Gap of a frustration-free condensate with 2 modes

N bosons with annihilators a, b have the Hamiltonian H/N, where H = 3B₁†B₁ + 2B₂†B₂ + 2B₃†B₃ and
B₁ = 2a² − ab
B₂ = 4a² − b²
B₃ = 2ab − b²
Bound the least nonzero level Δ as N → ∞.

All bounds are rounded outwards (lower ones down, upper ones up). The percentage width comes from the printed bounds.

H is a sum of positive terms hᵢⱼ, one for each pair of particles. On monomials in the creation operators it acts by differentiation, and is an integer matrix. Two particles: H = [[88,−6,−16], [−12,11,−8], [−16,−4,8]] on a²,ab,b². So a pair term has norm at most 91.74.

Upper bounds. A condensate φ on which every B vanishes has zero energy. Move one boson to an eigenvector of the weighted sum of ∇B∇Bᵀ/|φ|². That state is an eigenstate of H/N up to an error of order 1/√N, so each nonzero eigenvalue x is at least Δ. For example, by amplitudes a:b,
1:2 has [[172,−86], [−86,43]]/5, x(x − 43) = 0, so Δ ≤ 43.

Lower bounds. H² sums products of pair terms that coincide (≥ 0), share one particle (T) or are disjoint (R ≥ 0). If T + tR ≥ κH for n particles and some fixed t, averaging over the n-subsets of N particles gives T + tR(n − 3)/(N − 3) ≥ κH(N − 2)/(n − 2). For large N the left side is at most H², so Δ ≥ κ/(n − 2). For n = 3, κ is the least generalized eigenvalue away from the zero mode. On the class of connected states on which H acts:
a³,a²b,ab²,b³: H = [[264,−12,−16,0], [−36,110,−20,−48], [−48,−20,30,−24], [0,−16,−8,24]], T = [[46680,−3108,−2976,960], [−9324,5178,−820,−1488], [−8928,−820,1458,−456], [960,−496,−152,480]], 3κ³ − 726κ² + 36711κ − 444976 = 0, κ = 18.14
So Δ ≥ 18.1.
For n = 4, t = 1, κ is the least generalized eigenvalue away from the zero mode. On the class of connected states on which H acts:
a⁴,a³b,a²b²,ab³,b⁴: H = [[528,−18,−16,0,0], [−72,297,−32,−48,0], [−96,−48,140,−42,−96], [0,−48,−28,57,−48], [0,0,−16,−12,48]], T + R = [[233184,−12492,−8624,1536,1536], [−49968,68454,−9408,−11184,5376], [−51744,−14112,16060,−3348,−7104], [6144,−11184,−2232,5574,−2592], [1536,1344,−1184,−648,2304]], κ = 43.96
So Δ ≥ 21.9.

Lower bounds on Δ as n grows. Knabe's version uses only the n-particle gap ε and the pair term's norm, and the other columns are κ/(n − 2):
n | largest matrix | gap ε of H ≥ | Knabe (ε − 91.74)/(n − 2) | t = 0 | t = 1 | t = 100 | seconds
3 | 4 | 39.17 | none | 18.1 | 18.1 | 18.1 | 0.01
4 | 5 | 71.3 | none | 18.4 | 21.9 | 42.08 | 0.01
5 | 6 | 110.6 | 6.28 | 18.7 | 25.3 | 42.60 | 0.02
7 | 8 | 203.1 | 22.272 | 19.0 | 30.5 | 42.82 | 0.02
10 | 11 | 343.9 | 31.5 | 19.3 | 34.9 | 42.904 | 0.02
15 | 16 | 564.7 | 36.3 | 19.5 | 38.0 | 42.945 | 0.02
25 | 26 | 997.5 | 39.3 | 19.7 | 40.2 | 42.970 | 0.02

So 42.970 ≤ Δ ≤ 43, a width of 0.070% of the upper bound. A worst state (uncertified) at n = 25, t = 100 has mean composition 22:78%, against 20:80% for the best condensate above.